Orientation of ²⁴Mg¹³⁰Te in 10 kV/cm and 8 GW/cm²

Treat ²⁴Mg¹³⁰Te as a rigid linear rotor with B = 4.042 GHz. A static field of 10 kV/cm acts on its dipole of 6.68 D, and a nonresonant laser of 8 GW/cm², polarized along that field, acts on its polarizability anisotropy of 7.6 Å³ (B3LYP/def2-TZVPPD). The coupling is 0.5034 GHz per D·kV/cm and 0.3163 GHz per Å³·GW/cm². In units of B, rounded, with constants dropped and nuclear spin ignored,

H = J² − 8.32 cos θ − 4.76 cos²θ,

where θ is the angle between axis and field. The angular momentum J has projection M = 1 on the field. Bound the lowest energy E in this sector, and its ⟨cos θ⟩. All claims are about this model, not about experiment.

Bounds, including derived ones and the tabulated min U and max U, are rounded outwards (lower ones down, upper ones up). Slacks come from the printed numbers.

Put c = cos θ and write the state's θ dependence as (1 − c²)^(1/2)f(c). Then H takes f to −(1 − c²)f″ + 4cf′ + (2 − 8.32c − 4.76c²)f. Dropping the derivatives gives E ≥ −11.08, from c = 1. The field-free state f = 1 has ⟨c⟩ = 0 and ⟨c²⟩ = 0.2, so E ≤ 1.048.

For f = exp(∫W dc) the local energy is

U = 2 − 8.32c − 4.76c² + 4cW − (1 − c²)(W′ + W²),

and Barta's inequalities put E between its least and greatest values on [−1, 1]. The least is concave in W, so finding a good polynomial W is a convex problem.

W = 2.08 gives U = −2.3264 − 0.4336c², with minima −2.760 at c = ±1.

W = 2.087 + 0.063c gives U ≈ −2.41857 − 0.23496c − 0.0934c² + 0.26296c³ + 0.00397c⁴, with minima −2.5360 at c = −1 and −2.5380 at c = 0.67.

W = 2.1047 + 0.0605c − 0.0247c² gives U ≈ −2.490262 − 0.106469c + 0.072574c² + 0.109457c³ − 0.100922c⁴ − 0.002989c⁵ + 0.00061c⁶, with minima −2.51800 at c = −1, −2.51809 at c = 0.52 and −2.51800 at c = 1.

In the table, Ritz's upper bound uses a polynomial f of one degree more than W. Degree 25 gives E ≤ −2.51360015, which is 3.56 below the field-free state's energy. Slack is the distance from min U up to that bound, relative to 3.56. The moments are those of the dual optimum, an uncertified distribution on the lowest points of U.

degree of W | min U | slack | max U | Ritz | ⟨c⟩ | ⟨c²⟩ | time
0 | −2.76 | 6.9% | −2.32 | −1.4 | 0.000 | 1.000 | 30 ms
1 | −2.539 | 0.71% | −2.35 | −2.33 | 0.542 | 0.491 | 50 ms
2 | −2.5181 | 0.13% | −2.436 | −2.495 | 0.591 | 0.445 | 70 ms
3 | −2.51417 | 0.016% | −2.485 | −2.5124 | 0.600 | 0.436 | 90 ms
5 | −2.513616 | 0.00045% | −2.5103 | −2.5135987 | 0.602 | 0.435 | 100 ms
7 | −2.51360046 | 8.7×10⁻⁶% | −2.51344 | −2.51360015 | 0.602 | 0.435 | 300 ms

The state of degree 25 has ⟨c⟩ = 0.602 and ⟨c²⟩ = 0.435. Altogether −2.51360046 ≤ E ≤ −2.51360015, or about −10.16 GHz for ²⁴Mg¹³⁰Te. Barta's lower bound is closer than Ritz's upper one at degree 0, 1, 2 and 3. The constant W = 8.32/4 would make U flat, and the bound exact, if the cos²θ coupling were W² ≈ 4.33 in place of 4.76.

E is concave in the coupling x = 8.32 of cos θ, with slope −⟨cos θ⟩. Lower bounds on either side (each from its own W), with the Ritz bound at x (rounded up), therefore enclose the slope. W of degree 0 gives E ≥ −2.9 at x = −1.68 and E ≥ −9.4 at 18.32, so (−2.9 + 2.5)/10 ≤ ⟨cos θ⟩ ≤ (−2.5 + 9.4)/10, or −0.04 ≤ ⟨cos θ⟩ ≤ 0.69. W of degree 1 gives E ≥ −2.01 at x = 7.32 and E ≥ −3.13 at 9.32, so (−2.01 + 2.51)/1 ≤ ⟨cos θ⟩ ≤ (−2.51 + 3.13)/1, or 0.50 ≤ ⟨cos θ⟩ ≤ 0.62. W of degree 7 gives E ≥ −2.5075858 at x = 8.31 and E ≥ −2.5196172 at 8.33, so (−2.5075858 + 2.5136001)/0.01 ≤ ⟨cos θ⟩ ≤ (−2.5136001 + 2.5196172)/0.01, or 0.60143 ≤ ⟨cos θ⟩ ≤ 0.60171. The mean dipole of ²⁴Mg¹³⁰Te along the field is between 4.0175 and 4.0195 D.

Gaps and ratios use the printed bounds unless stated. Intermediate decimals and uncertified values are each rounded from full precision. The final lower bound is the table's at degree 7.